29 + 5 unequal charges on the sphere S⁴ with the long-range repulsion −r

34 classical particles lie on the unit sphere in ℝ⁵: 29 of kind A with charge q = 1 and 5 of kind B with charge q = 3. A pair at chord distance r has the energy qq′ times −r. Enclose the lowest total energy E₀.

Bounds are rounded outwards (lower ones down, upper ones up). Unless stated otherwise, gaps come from the printed bounds.

With t = x·y = 1 − r²/2, two unit charges have f(t) = −(2 − 2t)^(1/2). The zonal polynomials of S⁴ are P₁ = t, P₂ = (5t² − 1)/4, P₃ = (7t³ − 3t)/4, P₄ = (21t⁴ − 14t² + 1)/8, … By the addition theorem, Σ_ij z_i z_j P_k(t_ij) ≥ 0 for any weights z.

First take z = q. Then any h = Σ c_k P_k ≤ f with c₁, c₂, … ≥ 0 gives E₀ ≥ [1936c₀ − 74h(1)]/2, as Σq = 44 and Σq² = 74. That is the Delsarte–Yudin problem for M = 968/37 ≈ 26.162 equal particles. If their low multipoles vanished, a particle's partners would have Σ t^j = M⟨t^j⟩ − 1, with the uniform average ⟨t^j⟩, that is −1, 4.2324, −1, 1.2425, −1, … The best h of degree m touches f at the nodes t of their Gauss or Radau rule, with weights w, and proves 37 Σ w f. The table uses the unrounded t and w.
m | t (w) | f(t) | lower bound
1 | −0.040 (25.16) | −1.442 | −1342.6
2 | −1 (3.85), 0.134 (21.31) | −2.000, −1.316 | −1322.84
3 | −0.512 (10.77), 0.313 (14.39) | −1.739, −1.172 | −1316.91
4 | −1 (0.72), −0.413 (11.49), 0.346 (12.95) | −2.000, −1.681, −1.144 | −1316.468

A single h touches f at the same t for all pairs, whatever their charges. Instead give pairs of the kinds a and b their own h_ab = c_ab + Σ G_k[a, b] P_k ≤ f. If the matrices G_k are positive semidefinite, each multipole term T_k = ½ Σ_ij q_i q_j G_k[a_i, a_j] P_k(t_ij) is nonnegative, and E is a constant plus Σ_pairs qq′(f − h_ab) + Σ T_k. A certificate of degree 4, checked in interval arithmetic, is
h_AA = −1.374191 + 0.75314 P₁ + 0.17319 P₂ + 0.06579 P₃ + 0.01993 P₄
h_AB = −1.376453 + 0.74302 P₁ + 0.15639 P₂ + 0.04592 P₃ + 0.0072 P₄
h_BB = −1.379339 + 0.73304 P₁ + 0.14122 P₂ + 0.03206 P₃ + 0.00261 P₄
The G_k pass an exact positivity test, with determinants 3.0×10⁻⁶, 6.0×10⁻⁸, 5.8×10⁻⁷, 1.8×10⁻⁷. The constant is qq′c_ab for each pair, less ½q² Σ_k G_k[a, a] for each particle:
E₀ ≥ 406 × (−1.374191) + 435 × (−1.376453) + 90 × (−1.379339) − 14.5 × 1.01205 − 22.5 × 0.90893 = −1315.944761.

Semidefinite programs give the best certificates. The middle columns are the dual optimum's nearest shell with at least 0.05 partners, as t (partners), and are uncertified.
degree | A around A | A around B | B around B | lower bound | seconds
1 | −0.006 (28) | −0.057 (29) | −0.11 (4) | −1342.4 | 0.04
2 | 0.188 (24.05) | 0.104 (23.45) | 0.013 (4) | −1322.63 | 0.08
4 | 0.483 (12.15) | 0.245 (16.9) | 0.093 (3.47) | −1315.936 | 0.1
5 | 0.5 (11.28) | 0.277 (14.01) | 0.107 (4) | −1315.751 | 0.2
6 | 0.503 (11.3) | 0.269 (13.8) | 0.127 (4) | −1315.743 | 0.2
10 | 0.506 (11.14) | 0.268 (13.87) | 0.127 (4) | −1315.741 | 0.2
18 | 0.506 (11.14) | 0.268 (13.87) | 0.127 (4) | −1315.741 | 0.5

The best of 800 numerical descents has its nearest pairs in these ranges (up to four in a row).
pairs | t (partners) | energy of all such pairs
A around A | 0.65 to −0.77 (27.31), −0.84 to −0.91 (0.69) | −547.719
A around B | 0.39 to 0.22 (12.2), 0.14 to 0.1 (0.6), −0.04 to −0.05 (0.4), −0.14 to −0.78 (15) | −648.297
B around B | 0.14 to 0.09 (4) | −119.607
So −1315.741 ≤ E₀ ≤ −1315.623. Relative to the correlation energy (the 38.82 saved over random positions), the gap is 2.2% with a single h of degree 4, and with matrices 69% at degree 1, 18% at 2, 0.81% at 4, 0.33% at 5, 0.31% at 6, 0.30% at 10 and 0.30% at 18.

From unrounded values, the last gap comes from T₆ (25%), f − h on AA pairs (19%), f − h on AB pairs (18%), T₅ (18%) and other terms, each no larger (20% in all). In the degree-18 certificate, the top eigenvectors of G₁, G₂, …, times the charges, weight a B 2.95, 2.62, 1.87, 0.7 times as much as an A, against the charge ratio 3.